The spectral gap from a supersymmetric partner

(a) On the line let W = x³/2 + x and H₋ = −d²/dx² + W² − W′. Its gap Δ is the slowest relaxation rate of the diffusion dX = −2W(X)dt + √2·dB. Bound Δ.
(b) As in (a), with W = 3x³/2 + x.

Bounds are rounded outwards (lower ones down, upper ones up). Percentages come from the rounded numbers as printed.

(a) With Q = d/dx + W, H₋ = Q†Q annihilates the normalizable exp(−∫W). QQ† has the same spectrum without that zero, so Δ is the lowest level of H = QQ† = −d²/dx² + V, with V = W² + W′. V and its ground state are even, so only x > 0 is written. For x > 0, V = x⁶/4 + x⁴ + 5x²/2 + 1.

As H = H₋ + 2W′ and
  2W′ − 2 = 3x² ≥ 0
the Bakry–Émery bound is Δ ≥ 2.

For real w(x), integrating ‖ψ′ + wψ‖² by parts gives H = A†A + U, with A = d/dx + w and U = V + w′ − w² (w(0) = 0 leaves no boundary term). As A†A ≥ 0, Δ ≥ inf U, and a number lies under U if the difference can be written with no negative term.

With w = ax, U = x⁶/4 + x⁴ + (5/2 − a²)x² + a + 1, and inf U is largest near a = 1.77. For w = 7x/4,
  w′ = 7/4 and w² = 49x²/16
  U = x⁶/4 + x⁴ − 9x²/16 + 11/4
  U − 8/3 = x⁶/4 + x⁴ − 9x²/16 + 1/12 = (243/256)(x² − 8/27)² + x⁶/4 + 13x⁴/256 ≥ 0
so Δ ≥ 8/3 > 2.666.

No orthogonality is needed for an upper bound on the partner. The state ψ = e^(−ax²/2) has ⟨xⁿ⁺²⟩/⟨xⁿ⟩ = (n + 1)/(2a), and kinetic energy a/2. So ⟨H⟩ = a/2 + 15/(32a³) + 3/(4a²) + 5/(4a) + 1, which has a minimum near a = 2.13, and a = 2 gives Δ ≤ 1 + 15/256 + 3/16 + 5/8 + 1 = 735/256 < 2.872.

So 2.666 ≤ Δ ≤ 2.872, a gap of 7.2% of Δ itself. Numerically (uncertified) Δ ≈ 2.8548. On the same scale the lower bounds 2.000 and 2.666 miss it by 30% and 6.6%, and the upper by 0.60%.

(b) For x > 0, V = 9x⁶/4 + 3x⁴ + 11x²/2 + 1.

As H = H₋ + 2W′ and
  2W′ − 2 = 9x² ≥ 0
the Bakry–Émery bound is Δ ≥ 2.

With w = ax, U = 9x⁶/4 + 3x⁴ + (11/2 − a²)x² + a + 1, and inf U is largest near a = 2.62. For w = 5x/2,
  w′ = 5/2 and w² = 25x²/4
  U = 9x⁶/4 + 3x⁴ − 3x²/4 + 7/2
  U − 221/64 = 9x⁶/4 + 3x⁴ − 3x²/4 + 3/64 = 3(x² − 1/8)² + 9x⁶/4 ≥ 0
so Δ ≥ 221/64 > 3.45.

The state ψ = e^(−ax²/2) has ⟨xⁿ⁺²⟩/⟨xⁿ⟩ = (n + 1)/(2a), and kinetic energy a/2. So ⟨H⟩ = a/2 + 135/(32a³) + 9/(4a²) + 11/(4a) + 1, which has a minimum near a = 3.26, and a = 7/2 gives Δ ≤ 7/4 + 135/1372 + 9/49 + 11/14 + 1 = 2619/686 < 3.82.

So 3.45 ≤ Δ ≤ 3.82, a gap of 9.8% of Δ itself. Numerically (uncertified) Δ ≈ 3.784. On the same scale the lower bounds 2.00 and 3.45 miss it by 47% and 8.8%, and the upper by 0.95%.